Certifying the spin gap of divinyl ether in the Pariser–Parr–Pople model

The molecule is C₄H₆O, with the SMILES C=COC=C. Its five heavy atoms, numbered in that order, have one π orbital each, and the four bonds are 1–2–3–4–5. The Hamiltonian is H = −t Σ hᵢⱼ + Σ εᵢnᵢ + U Σ nᵢ↑nᵢ↓ + Σ Vᵢⱼ(nᵢ − zᵢ)(nⱼ − zⱼ), where hᵢⱼ = Σσ (c†ᵢσ cⱼσ + h.c.) hops along a bond. Here t = 2.4 eV and U = 8 eV. The site energy εᵢ is −10 eV on oxygen 3, and 0 elsewhere. The core charge zᵢ is 2 on atom 3, and 1 elsewhere. The geometry is idealized as flat, with bonds of 1.4 Å and 120° angles; 1–2–3–4 and 2–3–4–5 are trans. The last sum has each pair of atoms once. At r Å apart, Vᵢⱼ is the screened form U/(2√(1 + 0.6117r²)) rounded to 0.01 eV, which at the shortest distances gives 2.70 eV at 1.40 Å, 1.87 eV at 2.42 Å and 1.31 eV at 3.70 Å.

For six π electrons in this finite lattice model, E(S) is the lowest energy with total spin S. Which spin lies lowest, and by how much?

Bounds are rounded outwards (lower ones down, upper ones up). Gaps and percentages come from the rounded numbers.

The Hückel levels are −11.090, −2.400, −1.798, 2.400 and 2.888 eV, so six free electrons close a shell below a gap of 4.198 eV. Atom by atom, the frontier orbitals are (0.55, 0.41, −0.24, 0.41, 0.55) at −1.798 eV and (0.50, −0.50, 0, 0.50, −0.50) at 2.400 eV.

S | multiplets | free electrons | E(S) ≤ (numerical eigenvector)
0 | 50 | −30.58 | −19.015
1 | 45 | −26.38 | −16.415
2 | 5 | −21.09 | −13.419

The trial states suggest Δ = E(1) − E(0) ≈ 2.600 eV, but a positive lower bound on Δ needs a lower bound on E(1) above −19.015 eV. We minimize ⟨H⟩ over moments for which ⟨A†B⟩ is a positive semidefinite matrix, and verify the dual solution in interval arithmetic. The sector enters as ⟨A†Z⟩ = 0 for Z = Σnᵢ − 6 and the total Sᶻ − S and S⁺, which annihilate a multiplet's top state. Operators that lead to an impossible sector are set to annihilate the state. Moments are averaged over the symmetry (1↔5, 2↔4). Rung 0 draws A and B from 1, cᵢσ, nᵢ, nᵢ↑nᵢ↓, cᵢ↑cᵢ↓ and the spins Sᵢ, and each later rung adds a family, all together with adjoints, spin-rotated images and i ↔ j.

rung | added | moments | seconds | E(0) ≥ | E(1) ≥ | Δ ≥ | Δ ≤
0 | – | 46 and 81 | 0.1 | −22.802 | −18.893 | 0.122 | 6.387
1 | nᵢ↓cᵢ↑ on the 5 atoms | 62 and 113 | 0.1 | −19.304 | −17.174 | 1.841 | 2.889
2 | c†c and cc on all 10 pairs (the D, Q and G conditions) | 144 and 319 | 0.8 | −19.023 | −16.416 | 2.599 | 2.608

Rung 0 is the first to prove Δ > 0, and the last bracket is 0.35% as wide as the expected gap. For the other spins, a certified diagonalization gives E(2) ≥ −13.420 eV. So the ground state is a singlet, and these bounds put every other spin at least 2.599 eV higher. Here the sectors are small enough for verified Cholesky factorizations of H − E. With the numerical eigenvectors they give −19.0159 ≤ E(0) ≤ −19.0158 eV and −16.4159 ≤ E(1) ≤ −16.4158 eV, so 2.5999 ≤ Δ ≤ 2.6001 eV. The differences of each rung's two lower bounds, 2.130 and 2.607 eV from rung 1 on, are only estimates. At rung 2, a rotation-invariant mixture with only ⟨S²⟩ ≥ 2 has 144 moments and gives E(1) ≥ −17.337 eV, a loss of 0.921 eV. Keeping Sᶻ = 1 but dropping the condition on S⁺ gives −16.416 eV, with no loss at these digits.

Some uncertified moments at rung 2, beside the symmetry-averaged trial states', are:

moment | S = 0, optimum | S = 0, trial | S = 1, optimum | S = 1, trial
⟨Sᶻ₁⟩ | 0.000 | 0.000 | 0.284 | 0.284
⟨Sᶻ₂⟩ | 0.000 | 0.000 | 0.195 | 0.195
⟨Sᶻ₃⟩ | 0.000 | 0.000 | 0.040 | 0.040
⟨h₁₂⟩ | 1.692 | 1.695 | 0.872 | 0.872
⟨h₂₃⟩ | 0.548 | 0.543 | 0.659 | 0.659
electrons per orbital at −2.400 | 1.891 | 1.891 | 1.663 | 1.663
electrons per orbital at −1.798 | 1.878 | 1.878 | 1.232 | 1.232
electrons per orbital at 2.400 | 0.130 | 0.129 | 0.774 | 0.774
electrons per orbital at 2.888 | 0.115 | 0.115 | 0.346 | 0.346